A one-dimensional cluster A₃BC with contact forces

The real line holds three bosons A of mass 2, one particle B of mass 2 and one particle C of mass 1. H = Σpᵢ²/2mᵢ + Σgᵢⱼδ(xᵢ − xⱼ) over ten pairs (ħ = 1), where g(AA) = −1, g(AB) = −4, g(AC) = 0 and g(BC) = −1. Is A₃BC stable, and where is the bottom E of its spectrum?

Decimal bounds are rounded outwards (lower ones down, upper ones up). Percentages come from the printed bounds.

A pair of reduced mass μ has the cusp exp(−κ|x|), with κ = −μg: κ(AA) = 1 × 1 = 1, κ(AB) = 4 × 1 = 4, κ(AC) = 0 × 2/3 = 0 and κ(BC) = 1 × 2/3 = 2/3. So A₂ is bound at −½ × 1 × 1 = −1/2, AB is bound at −½ × 4 × 4 = −8 and BC is bound at −½ × 2/3 × 1 = −1/3.

Hall–Post: the internal kinetic energy is the sum of the pairs' relative ones with weights (mᵢ + mⱼ)/9, and each weight divides that pair's energy. That gives E ≥ −3 × (1/2)/(4/9) − 3 × 8/(4/9) − (1/3)/(1/3) = −467/8 = −58.3750.

Barta: E is at least the least Hψ/ψ of any positive ψ. The product ψ of the ten cusps cancels every δ, and decays in each gap at the rate a = Σκ of the pairs spanning it. With vᵢ = −∂ᵢ ln ψ/mᵢ, the ten orderings up to reflection have
ordering | a | v | Hψ/ψ = −Σ½mv² | probability
AAABC | 6, 10, 12, 2/3 | −3, −2, −1, 17/3, 2/3 | −139/3 | 1/6
AAACB | 6, 10, 12, 38/3 | −3, −2, −1, −2/3, 19/3 | −163/3 | 1/114
AABAC | 6, 10, 20/3, 2/3 | −3, −2, 5/3, 3, 2/3 | −25 | 3/10
AABCA | 6, 10, 20/3, 6 | −3, −2, 5/3, 2/3, 3 | −25 | 1/30
AACAB | 6, 10, 32/3, 38/3 | −3, −2, −2/3, −1, 19/3 | −163/3 | 3/304
AACBA | 6, 10, 32/3, 6 | −3, −2, −2/3, 7/3, 3 | −83/3 | 1/48
ABAAC | 6, 32/3, 20/3, 2/3 | −3, −7/3, 2, 3, 2/3 | −83/3 | 9/32
ABACA | 6, 32/3, 20/3, 6 | −3, −7/3, 2, 2/3, 3 | −83/3 | 1/32
ACAAB | 6, 20/3, 32/3, 38/3 | −3, −2/3, −2, −1, 19/3 | −163/3 | 9/608
BAAAC | 38/3, 32/3, 20/3, 2/3 | −19/3, 1, 2, 3, 2/3 | −163/3 | 81/608
The least value, in AAACB, AACAB, ACAAB and BAAAC, proves E ≥ −163/3 ≥ −54.3334. The probabilities go as 1/Πa, and averaging gives E ≤ −103/3 ≤ −34.3333.

The v need not be a gradient. Squaring ∂ᵢ + mᵢvᵢ proves E ≥ −max Σ½mv² whenever the separation speeds of two neighbours, before and after their exchange, add up to at least −2g: 2 for AA, 8 for AB, 0 for AC and 2 for BC. The optimum rounds to this, with v reversed and negated in mirror images.
ordering | v | Σ½mv²
AAABC | −2.78, −1.78, −0.78, 4.88, 0.93 | 35.75205
AAACB | −2.56, −1.56, −0.56, −0.84, 5.11 | 35.7657
AABAC | −3.45, −2.45, 1.54, 3.88, 0.99 | 35.82105
AABCA | −3.47, −2.47, 1.71, 0.89, 3.78 | 35.75035
AACAB | −2.59, −1.59, −0.78, −0.5, 5.09 | 35.6985
AACBA | −3.18, −2.18, −1.07, 1.75, 4.16 | 35.80535
ABAAC | −4.1, −1.78, 2.23, 3.23, 0.87 | 35.76265
ABACA | −4.11, −1.75, 2.07, 0.96, 3.32 | 35.7227
ACAAB | −2.63, −0.74, −1.55, −0.55, 5.09 | 35.8038
BAAAC | −5.1, 0.58, 1.58, 2.58, 0.69 | 35.73725
In ABAAC, for instance, AB has 2.32 + 5.68 = 8 with BAAAC, BA has 4.01 + 3.99 = 8 with AABAC, AA has 2 × 1 = 2 and AC has −2.36 + 2.36 = 0 with ABACA. Hence E ≥ −35.82105.

For an upper bound, let the rate in a gap depend freely on the two groups that it separates: a = 6.8 for A–A₂BC, 11.1 for B–A₃C, 0.85 for C–A₃B, 10.6 for A₂–ABC, 10.8 for AB–A₂C, 7.3 for AC–A₂B and 11.3 for BC–A₃.
ordering | probability, rounded to sum to 1 | v | Σ½mv² | contacts Σga
AAABC | 0.1729 | −3.4, −1.9, −0.35, 5.225, 0.85 | 42.95 | −6.8 − 10.6 − 45.2 − 0.85 = −63.45
AAACB | 0.0132 | −3.4, −1.9, −0.35, 0.2, 5.55 | 46.12 | −6.8 − 10.6 − 11.1 = −28.5
AABAC | 0.2676 | −3.4, −1.9, 1.65, 3.225, 0.85 | 28.65 | −6.8 − 42.4 − 29.2 = −78.4
AABCA | 0.0334 | −3.4, −1.9, 1.65, 0.5, 3.4 | 29.58 | −6.8 − 42.4 − 7.3 = −56.5
AACAB | 0.0139 | −3.4, −1.9, −0.2, −0.15, 5.55 | 46.02 | −6.8 − 44.4 = −51.2
AACBA | 0.0226 | −3.4, −1.9, −0.2, 2, 3.4 | 30.75 | −6.8 − 10.8 − 27.2 = −44.8
ABAAC | 0.2626 | −3.4, −2, 1.75, 3.225, 0.85 | 29.38 | −27.2 − 43.2 − 7.3 = −77.7
ABACA | 0.0328 | −3.4, −2, 1.75, 0.5, 3.4 | 30.31 | −27.2 − 43.2 = −70.4
ACAAB | 0.0201 | −3.4, −0.5, −1.75, −0.15, 5.55 | 45.57 | −10.8 − 44.4 = −55.2
BAAAC | 0.1609 | −5.55, 0.15, 1.75, 3.225, 0.85 | 44.65 | −44.4 − 10.8 − 7.3 = −62.5
The unrounded entries give E ≤ −34.9799, and sums of 3, 8 and 24 such functions, with identical particles told apart and then symmetrized, give −35.0871, −35.2051 and −35.2469 (2.2 s).

Against E ≤ −35.2469, relative gaps are 66% for Hall–Post, 54% for Barta and 1.5% for the unrounded v, whose bound is −35.7688 (30 ms).

The same bound on the fragments gives thresholds of at least −35.3334 for C + A₃B, at least −20.0993 for A + A₂BC, at least −19.6771 for AC + A₂B, at least −8.8963 for A₂ + ABC, at least −8.5001 for AB + A₂C, −7/3 for BC + A₃ and at least −2.0001 for B + A₃C. The upper bound is not below the value for C + A₃B, so stability is left open.